Interstitial ordering on the ABC-stacked triangular lattice, with a hard core, V₂ and V₃

The infinite ABC-stacked triangular lattice consists of the integer points (x, y, z) with x − y ≡ z mod 3, with metric R² = x² + xy + y² + 4z². Each site has an occupation n = 0 or 1, and H = Σ V nᵢnⱼ, counting each pair once, with couplings labelled by symmetry class. No two particles may form a pair of class 1. The particles model guest atoms in the galleries of a layered oxide, ignoring any lower symmetry of the host.

class | R² | example | pairs per site
1 | 3 | (0,0,0) to (1,1,0) | 3
2 | 5 | (0,0,0) to (1,0,1) | 3
3 | 8 | (0,0,0) to (0,2,1) | 3

Bound the least energy per site E₀ at each filling θ from 0 to close packing, for (V₂, V₃) = (3, −2), (3, 1), (6, 5) and (−5, 1).

With spatial averages θ = ⟨n⟩ and P = ⟨nᵢnⱼ⟩, the energy per site is E = 3V₂P₂ + 3V₃P₃. An inequality that holds in every state of a small cluster can be averaged over all the cluster's symmetry images. That makes it a linear constraint on these moments in any configuration, periodic or not. Below, a, b, c, … are the values on a cluster's sites, in order, and brackets give the classes of their pairs. Coexisting domains of two structures attain the chord between their points (θ, E). Kanamori's method proves a chord to be E₀ by writing E minus the chord as a sum of nonnegative terms.

For (3, −2), E = 9P₂ − 6P₃. A search of periodic cells suggests these structures, with moments (θ, P₂, P₃):
I: the empty lattice; (0, 0, 0); E = 0
II: particles only at (0,0,0), with periods (2,0,−1), (2,−2,1), (0,2,1) (4-site cell); (1/4, 0, 1/4); E = −3/2
III: particles only where y ≡ 0 mod 3 (3-site cell); (1/3, 1/9, 1/9); E = 1/3

On the tetrahedron a (0,0,0), b (1,1,0), c (−1,2,0), d (1,0,1) [ab, ac, bc excluded; ad, bd in class 2; cd in 3], the integer N = a+b+c−d has ⟨N⟩ = 2θ and ⟨N²⟩ = 4θ − 4P₂ − 2P₃, so N(N−1) ≥ 0 gives L₁ = θ − 2P₂ − P₃ ≥ 0.
Chord I–II is exact, as E + 6θ = 6L₁ + 21P₂ ≥ 0.
On the tetrahedron a (2,−1,0), b (0,0,0), c (1,1,0), d (1,0,1) [ab, ac, bc excluded; ad, bd, cd in 2], N = a+b+c+d has ⟨N⟩ = 4θ and ⟨N²⟩ = 4θ + 6P₂, so (N−1)(N−2) ≥ 0 gives L₂ = 1 − 4θ + 3P₂ ≥ 0.
Chord II–III is exact, as E − (22θ − 7) = 6L₁ + 7L₂ ≥ 0.
On (2,−1,0), (0,0,0), (1,1,0) [all pairs excluded], only one particle fits, so L₃ = 1 − 3θ ≥ 0.
Also 1/3 − θ = (1/3)L₃, so III is close-packed.

So at chemical potential μ the ground state has θ = 1/4 for −6 < μ < 22. A linear program at fixed θ also bounds E₀, starting from the range that the one-site moment leaves each term alone (Fréchet's inequalities). The table gives its bound at the θ of II and III as larger clusters are admitted, and the worst gap there, relative to |E| = 3/2 of II.

θ | 1/4 | 1/3 | gap
each term alone (Fréchet) | −3/2 | −2 | 156%
plus L on ≤ 3 sites | −3/2 | −2 | 156%
plus L on ≤ 4 sites | −3/2 | 1/3 | 0

For (3, 1), E = 9P₂ + 3P₃. The candidates are:
I: θ = 0, E = 0
IV: particles only where 2x + z ≡ 0 mod 6 (6-site cell); (1/6, 0, 0); E = 0
V: particles only where y + 2z ≡ 0 mod 4 (4-site cell); (1/4, 0, 1/6); E = 1/2
III: θ = 1/3, E = 4/3

Chord I–IV is exact, as E = 9P₂ + 3P₃ ≥ 0.
On the octahedron a (0,0,0), b (1,1,0), c (−1,2,0), d (1,0,1), e (−1,1,1), f (0,2,1) [ab, ac, bc, de, df, ef excluded; ad, ae, bd, bf, ce, cf in 2; af, be, cd in 3], N = a+b+c+d+e+f has ⟨N⟩ = 6θ and ⟨N²⟩ = 6θ + 12P₂ + 6P₃, so (N−1)(N−2) ≥ 0 gives L₄ = 1 − 6θ + 6P₂ + 3P₃ ≥ 0.
Chord IV–V is exact, as E − (6θ − 1) = L₄ + 3P₂ ≥ 0.
Chord V–III is exact, as E − (10θ − 2) = L₂ + L₄ ≥ 0.
So θ = 1/6 for 0 < μ < 6 and θ = 1/4 for 6 < μ < 10. At θ = 1/3 the linear program's bound, with Fréchet's inequalities always kept, drops from 4/3 to 1 without L₂ and 1 without L₄. No other single L matters there.

For (6, 5), E = 18P₂ + 15P₃. The candidates are:
I: θ = 0, E = 0
IV: θ = 1/6, E = 0
VI: particles only at (0,0,0), with periods (1,0,1), (3,−2,−1), (1,2,−1) (4-site cell); (1/4, 1/12, 0); E = 3/2
III: θ = 1/3, E = 11/3

Chord I–IV is exact, as E = 18P₂ + 15P₃ ≥ 0.
Chord IV–VI is exact, as E − (18θ − 3) = 3L₄ + 6P₃ ≥ 0.
On the sites of L₂, N = a+b+c−d has ⟨N⟩ = 2θ and ⟨N²⟩ = 4θ − 6P₂, so N(N−1) ≥ 0 gives L₅ = θ − 3P₂ ≥ 0.
Chord VI–III is exact, as E − (26θ − 5) = 5L₄ + 4L₅ ≥ 0.
So θ = 1/6 for 0 < μ < 18 and θ = 1/4 for 18 < μ < 26. At θ = 1/3 the linear program's bound drops from 11/3 to 2 without L₄ and 3 without L₅. No other single L matters there.

For (−5, 1), E = −15P₂ + 3P₃. The candidates are:
I: θ = 0, E = 0
VI: θ = 1/4, E = −5/4
III: θ = 1/3, E = −4/3

Chord I–VI is exact, as E + 5θ = 5L₅ + 3P₃ ≥ 0.
Chord VI–III is exact, as E − (−θ − 1) = L₄ + 7L₅ ≥ 0.
So θ = 1/4 for −5 < μ < −1. At θ = 1/3 the linear program's bound drops from −4/3 to −5/3 without L₄ and −5/2 without L₅. No other single L matters there.

The searches whose results were kept took 0.04 s, with candidate clusters and inequalities already listed.